H, 15 bohr off the centre of a cavity of radius 20, m = 1: a two-sided bound from Temple's inequality, and the terms that raise the lower bound

An electron moves at distance a from a nucleus A of charge 1, fixed on the z axis at z = −7.5. Its distance from the point B on that axis at z = 7.5 is b, and a hard wall confines it to b ≤ 20. E is the lowest level with angular momentum 1 about the z axis. In atomic units
  H = −∇²/2 + V, with V = −1/a.
The task is to bound E from both sides, without a basis set. Proved bounds are rounded outwards at each step, starting from unrounded values. The window and the final percentages come from the printed energies, and a number after “at most” is rounded up.

The configurations are |a − b| ≤ 15 ≤ a + b with b ≤ 20. Let c = (a² + b² − 225)/(2ab), the cosine of the angle between the directions to A and B. The lowest state is unique and has no nodes beyond those that its symmetry forces, so it is χ times a function of a and b, where χ = x + iy. As ∇²χ = 0, ∇²(χf) = χΔf, where Δf = ∇²f + 2∇χ·∇f/χ. Then
  |∇a|² = 1, |∇b|² = 1, ∇a·∇b = c, Δa = 4/a, Δb = 4/b.

Let E₁ be the next level among states of this form, or the start of their continuum if there is none. On these states (H − E)(H − E₁) ≥ 0, as no level lies between. For a trial state with mean ⟨H⟩ < E₁ and variance σ² = ⟨H²⟩ − ⟨H⟩², that gives
  ⟨H⟩ − σ²/(E₁ − ⟨H⟩) ≤ E ≤ ⟨H⟩ (Temple's inequality).
E₁ may be replaced by a proved lower bound that is still above ⟨H⟩, but not by a variational estimate, which is too high. So first bound E₁ from below.

Share the kinetic energy between K = −κ∇²/2 − 1/a and L = −η²∇²/2, with κ + η² = 1.
Take K first, without the wall. This is hydrogen-like, with levels −1/(2κn²), and among all states with this angular momentum about the axis there is one with n = 2 below those with n = 3. So its two lowest levels are at least K₀ = −1/(8κ) and K₁ = −1/(18κ).
Now take L. The kinetic energy's levels are η²j²/800, where for the two lowest of this symmetry j is the first zero of the Bessel function of order 3/2 (j² > 20.19) or 5/2 (j² > 33.21). So its two lowest levels are at least L₀ = 0.02523η² and L₁ = 0.04151η².
By Weyl's inequality, E₁ is at least K₁ + L₀ and at least K₀ + L₁. Scan η from 0 to 0.95 in steps of 0.05. Some of the results, including the best, are:
  η | K₁ + L₀ | K₀ + L₁
  0 | −0.0556 | −0.1250
  0.3 | −0.0588 | −0.1337
  0.6 | −0.0778 | −0.1804
  0.9 | −0.2720 | −0.6243
The best is η = 0, which proves E₁ ≥ −0.0556.

So use E₁ ≥ −0.0556. Now take ψ = χwP exp(−S), where w = 400 − b² vanishes on the wall. For any function g,
  H(χg exp(−S)) = χ(Wg + ∇S·∇g − Δg/2) exp(−S), with W = V + ΔS/2 − |∇S|²/2.
The variance is the mean square of Hψ/ψ − ⟨H⟩, the deviation of the local energy. Each round shows how much of it lies in a few regions, but chooses its term by scanning a fixed list of 12 terms for P and 2 for S. A constant in a denominator is tried at two values, and the better is used. Terms are ranked by the lower bound that they give. The best term, one of the next four, the one with the lowest ⟨H⟩ and a few drawn at random are shortlisted and optimized more thoroughly, and the best of them is kept. A large variational calculation, which is no part of the proof, is done first to set the regions and the constants, to measure gains and to judge when to stop.
The tables below are only computed. Those of the shortlists use unrounded values, and leave out near-ties with the best. For each state that is kept, P is optimized again after S is rounded, and ⟨H⟩ and σ² are enclosed by quadrature with rigorous error bounds.

Start with S = 0.4a and P = 1.
Then ⟨H⟩ ≈ −0.10473 and σ² ≤ 0.00106. Temple's correction is at most 0.00106/0.0491 ≤ 0.0216, which proves −0.1264 ≤ E ≤ −0.1047.

Round 1. The variance in a few regions, which may overlap, is:
  region | probability | share of σ² | mean deviation there
  a < 2.1 | 3% | 27% | −0.078
  a > 7.7 | 22% | 12% | 0.015
  b > 17 | 5% | 34% | −0.063
With all the parameters optimized again for each shortlisted term:
  term | its coefficient | ⟨H⟩ | σ² | lower bound
  ab² in P | 0.00028 | −0.109227 | 8.24×10⁻⁴ | −0.1246
  b⁴ in P | 0.000017 | −0.113897 | 1.95×10⁻⁴ | −0.11725
  b² in S | −0.0049 | −0.113800 | 1.63×10⁻⁴ | −0.11661
  b²/(10 + a) in P | 0.14 | −0.112462 | 4.14×10⁻⁴ | −0.11974
Keep b² in S, although b⁴ in P gives a lower ⟨H⟩. Rounded, S = 0.49a − 0.005b² and P = 1.
Then ⟨H⟩ ≈ −0.113736 and σ² ≤ 1.68×10⁻⁴. Temple's correction is at most 1.68×10⁻⁴/0.0581 ≤ 0.00290, which proves −0.11664 ≤ E ≤ −0.11373.

Round 2. The variance in a few regions, which may overlap, is:
  region | probability | share of σ² | mean deviation there
  a < 2.1 | 7% | 3% | −0.0054
  a > 7.7 | 8% | 9% | 0.004
  b > 17 | 13% | 49% | 0.001
With all the parameters optimized again for each shortlisted term:
  term | its coefficient | ⟨H⟩ | σ² | lower bound
  a³ in P | 0.00015 | −0.113732 | 1.63×10⁻⁴ | −0.11654
  b⁴ in P | 0.0000045 | −0.113980 | 1.18×10⁻⁴ | −0.11600
  ab⁴ in P | 0.00000025 | −0.113823 | 1.39×10⁻⁴ | −0.11621
  a³b² in P | 0.00000030 | −0.113780 | 1.60×10⁻⁴ | −0.11653
Keep b⁴ in P. Rounded, S = 0.49a − 0.003b² and P = 1 + 0.000005b⁴.
Then ⟨H⟩ ≈ −0.113948 and σ² ≤ 1.21×10⁻⁴. Temple's correction is at most 1.21×10⁻⁴/0.0583 ≤ 0.00208, which proves −0.11603 ≤ E ≤ −0.11394.

Round 3. The variance in a few regions, which may overlap, is:
  region | probability | share of σ² | mean deviation there
  a < 2.1 | 7% | 4% | −0.0060
  a > 7.7 | 9% | 10% | 0.004
  b > 17 | 13% | 59% | 0.002
With all the parameters optimized again for each shortlisted term:
  term | its coefficient | ⟨H⟩ | σ² | lower bound
  b² in P | −0.0027 | −0.114233 | 4.90×10⁻⁵ | −0.11507
  ab⁴ in P | 0.00000016 | −0.113946 | 1.17×10⁻⁴ | −0.11596
  ab² in P | −0.00017 | −0.114126 | 1.02×10⁻⁴ | −0.11587
  a² in P | no gain (meaning under about 1% of what is left to gain)
  a³ in P | no gain
Keep b² in P. Rounded, S = 0.5a − 0.005b² and P = 1 + 0.000005b⁴ − 0.0027b².
Then ⟨H⟩ ≈ −0.1142226 and σ² ≤ 5.01×10⁻⁵. Temple's correction is at most 5.01×10⁻⁵/0.0586 ≤ 8.55×10⁻⁴, which proves −0.115078 ≤ E ≤ −0.114222.

Round 4. The variance in a few regions, which may overlap, is:
  region | probability | share of σ² | mean deviation there
  a < 2.1 | 7% | 5% | 0.0004
  a > 7.7 | 8% | 33% | 0.001
  b > 17 | 13% | 82% | 0.003
With all the parameters optimized again for each shortlisted term:
  term | its coefficient | ⟨H⟩ | σ² | lower bound
  ab⁴ in P | −0.00000014 | −0.1143325 | 1.10×10⁻⁵ | −0.114519
  a⁴ in P | −0.0000087 | −0.1140788 | 4.81×10⁻⁵ | −0.114902
  a² in P | −0.0014 | −0.1140540 | 4.76×10⁻⁵ | −0.114868
  b²/(10 + a) in P | 0.013 | −0.1142169 | 3.66×10⁻⁵ | −0.114841
Keep ab⁴ in P. Rounded, S = 0.486a − 0.007b² and P = 1 + 0.00000624b⁴ − 0.0038b² − 0.00000014ab⁴.
Then ⟨H⟩ ≈ −0.1143312 and σ² ≤ 1.12×10⁻⁵. Temple's correction is at most 1.12×10⁻⁵/0.0587 ≤ 1.91×10⁻⁴, which proves −0.114523 ≤ E ≤ −0.114331.

Round 5. The variance in a few regions, which may overlap, is:
  region | probability | share of σ² | mean deviation there
  a < 2.1 | 7% | 1% | 0.00029
  a > 7.7 | 8% | 41% | −0.0021
  b > 17 | 12% | 87% | −0.0013
With all the parameters optimized again for each shortlisted term:
  term | its coefficient | ⟨H⟩ | σ² | lower bound
  a in P | 0.017 | −0.1143231 | 9.07×10⁻⁶ | −0.114477
  a³ in P | 0.000044 | −0.1143192 | 1.01×10⁻⁵ | −0.114491
  a² in P | 0.00044 | −0.1143327 | 1.01×10⁻⁵ | −0.114505
  b²/(10 + a) in P | −0.0025 | −0.1143194 | 1.13×10⁻⁵ | −0.114511
  a³b² in P | 0.000000087 | −0.1143412 | 9.36×10⁻⁶ | −0.114500
  1/(10 + a) in P | −0.76 | −0.1143138 | 1.14×10⁻⁵ | −0.114509
Keep a in P, although a³b² in P gives a lower ⟨H⟩. Rounded, S = 0.52a − 0.0075b² and P = 1 + 0.0000071b⁴ − 0.00425b² − 0.000000203ab⁴ + 0.0175a.
Then ⟨H⟩ ≈ −0.1143179 and σ² ≤ 9.45×10⁻⁶. Temple's correction is at most 9.45×10⁻⁶/0.0587 ≤ 1.61×10⁻⁴, which proves −0.114479 ≤ E ≤ −0.114317.

Round 6. The variance in a few regions, which may overlap, is:
  region | probability | share of σ² | mean deviation there
  a < 2.1 | 8% | 1% | 0.00031
  a > 7.7 | 8% | 39% | −0.0031
  b > 17 | 12% | 69% | 0.0015
With all the parameters optimized again for each shortlisted term:
  term | its coefficient | ⟨H⟩ | σ² | lower bound
  1/(2 + a) in P | no gain
  a³ in P | 0.000036 | −0.1143385 | 7.30×10⁻⁶ | −0.114463
  a⁴ in P | 0.0000028 | −0.1143392 | 6.66×10⁻⁶ | −0.114453
Keep a⁴ in P. Rounded, S = 0.51a − 0.0076b² and P = 1 + 0.00000715b⁴ − 0.00428b² − 0.000000216ab⁴ + 0.014a + 0.000003a⁴.
Then ⟨H⟩ ≈ −0.1143397 and σ² ≤ 6.70×10⁻⁶. Temple's correction is at most 6.70×10⁻⁶/0.0587 ≤ 1.15×10⁻⁴, which proves −0.114455 ≤ E ≤ −0.114339.
Only six rounds were planned, so stop here.

The window is 1.2×10⁻⁴ wide. The large variational calculation gives E ≈ −0.114356 and E₁ ≤ −0.0455 (computed). So 85% of the window lies below E, and a better bound on E₁ could cut Temple's correction by at most 15%.